Casimir bounds for spins 1 on a ring of 4 diamonds

All 12 sites have spin s = 1. H = Σ J Sᵢ·Sⱼ over 20 bonds:
J = 2 on 2–3, 5–6, 8–9, 11–12
J = 1 on 1–2, 1–3, 1–11, 1–12, 2–4, 3–4, 4–5, 4–6, 5–7, 6–7, 7–8, 7–9, 8–10, 9–10, 10–11, 10–12
Bound E₀, the lowest of its 531,441 energies, by splitting H into solvable pieces.

Bounds are rounded outwards (lower ones down, upper ones up). Gaps, the slack and its shares come from the printed numbers.

If H is a sum of pieces, E₀ is at least the sum of their lowest eigenvalues. S(A) sums the spins on the sites A, so S(A)² = Σ s(s+1) + 2Σ Sᵢ·Sⱼ. Two such spins of sizes a and b, coupled to c (written a ⊗ b → c), have S(A)·S(B) = [c(c+1) − a(a+1) − b(b+1)]/2. Images are under the 128 symmetries generated by (11 12), (5 6), (8 9), (2 3), (2 11)(3 12)(4 10)(5 8)(6 9) and (1 4)(5 11)(6 12)(7 10).

Minimizing each bond, E₀ ≥ −16×1×(1 + 1) − 4×2×1×(1 + 1) = −48. That would need S₁·S(2,3,11,12) = −4×2 = −8, below its minimum −5.

A star is a site with some of its neighbours. A linear program shares the couplings among stars:
  S₂·S(1,3,4) ≥ −1×(3 + 1) = −4 [8 images]
Pairs in several pieces get their full J: 2×1 = 2 on 2–3 (and pairs equivalent by symmetry). So E₀ ≥ −8×4 = −32. No weights do better: ⟨Sᵢ·Sⱼ⟩ = −1.25 on 1–2, 1–3, 1–11, 1–12, 2–4, 3–4, 4–5, 4–6, 5–7, 6–7, 7–8, 7–9, 8–10, 9–10, 10–11, 10–12; −1.5 on 2–3, 5–6, 8–9, 11–12 obeys all such inequalities at this energy. But it makes S(1,2,3)² = 6 + 2×(−2×1.25 − 1.5) = −2, below its minimum 0.

Adding triangles:
  0.5 S(1,2,3)² ≥ 0 [8 images]
Pairs in several pieces get their full J: 2×1 = 2 on 2–3 (and pairs equivalent by symmetry). Subtract the squares' s(s+1) terms, 12×2 = 24. So E₀ ≥ −24. Bicliques such as S(1,4)·S(2,3) gain nothing.

S(A)², S(B)² and S(A)·S(B) commute, so mixed pieces are solvable too, bonded or not:
  S(1,4)·S(2,3) + S(2,3)² is least at 2 ⊗ 1 → 1: (−3) + 2 = −1 [4 images]
Subtract the squares' s(s+1) terms, 8×2 = 16. So E₀ ≥ −4×1 − 16 = −20.

Any state's mean energy bounds E₀ from above. A collinear state with 2, 5, 8, 11 down frustrates 1–3, 1–12, 3–4, 4–6, 6–7, 7–9, 9–10, 10–12 and gives −4×2 − 8×1 + 8×1 = −8. In a coupled state Sᵢ acts as gᵢS(A) (projection theorem), with g = 1 at first. Joining A to B adds the energy K times the product S(A)·S(B), where K = Σ J gᵢgⱼ over the bonds between them:
  Align S(4,7) to 2: g = 1/2.
  S₅ with S₆, 1 ⊗ 1 → 1: product (2 − 2 − 2)/2 = −1, K = 2, energy −2; g scales by 1/2 and 1/2.
  S(4,7) with S(5,6), 2 ⊗ 1 → 1: product (2 − 6 − 2)/2 = −3, K = 4×1×(1/2)×(1/2) = 1, energy −3; g scales by (6 − 3)/2 = 3/2 and −1/2.
  S₁₁ with S₁₂, 1 ⊗ 1 → 1: product (2 − 2 − 2)/2 = −1, K = 2, energy −2; g scales by 1/2 and 1/2.
  S₈ with S₉, 1 ⊗ 1 → 1: product (2 − 2 − 2)/2 = −1, K = 2, energy −2; g scales by 1/2 and 1/2.
  S(8,9) with S(11,12), 1 ⊗ 1 → 2: product (6 − 2 − 2)/2 = 1, K = 0, energy 0; g scales by 1/2 and 1/2.
  S₁ with S(4,5,6,7), 1 ⊗ 1 → 2: product (6 − 2 − 2)/2 = 1, K = 0, energy 0; g scales by 1/2 and 1/2.
  S₂ with S₃, 1 ⊗ 1 → 1: product (2 − 2 − 2)/2 = −1, K = 2, energy −2; g scales by 1/2 and 1/2.
  S(1,4,5,6,7) with S(2,3), 2 ⊗ 1 → 1: product (2 − 6 − 2)/2 = −3, K = 2×1×(1/2)×(1/2) + 2×1×(3/8)×(1/2) = 0.875, energy −2.625; g scales by (6 − 3)/2 = 3/2 and −1/2.
  S(1…7) with S₁₀, 1 ⊗ 1 → 2: product (6 − 2 − 2)/2 = 1, K = 0, energy 0; g scales by 1/2 and 1/2.
  S(1…7,10) with S(8,9,11,12), 2 ⊗ 2 → 0: product (0 − 6 − 6)/2 = −6, K = 2×1×(1/4)×(3/8) + 2×1×(1/4)×(9/32) + 4×1×(1/4)×(1/2) = 53/64, energy −159/32.
So E₀ ≤ −4×2 − 3 − 2.625 − 159/32 = −595/32, with S = 0.

method | certified E₀ | relative gap to −19.336
20 bonds | ≥ −48.000 | 148%
+ 76 stars | ≥ −32.000 | 65%
+ 8 triangles | ≥ −24.000 | 24%
+ 4 bicliques | ≥ −24.000 | 24%
4 pieces as above | ≥ −20.000 | 3.4%
SDP, ⟨O†O⟩ ≥ 0 for O linear in the spins (7 moments, <0.1 s) | ≥ −24.001 | 24%
SDP, O quadratic (109 moments, 0.1 s) | ≥ −19.607 | 1.4%
collinear | ≤ −8.000 | 59%
coupled | ≤ −18.593 | 3.8%
matrix-product state (19 multiplets kept, S = 0, 0.9 s) | ≤ −19.336 | 0

Uncertified ⟨Sᵢ·Sⱼ⟩, averaged over images, in the matrix-product state (coupled state in brackets): −0.709 (−0.662) on 1–2, −1.000 (−1.000) on 2–3. The last split's slack, −19.336 + 20 = 0.664, divides among its pieces by how far their means in that state (from unrounded correlations) exceed their minima:
piece | mean | minimum | share with images
S(1,4)·S(2,3) + S(2,3)² | −0.834 | −1 | 100%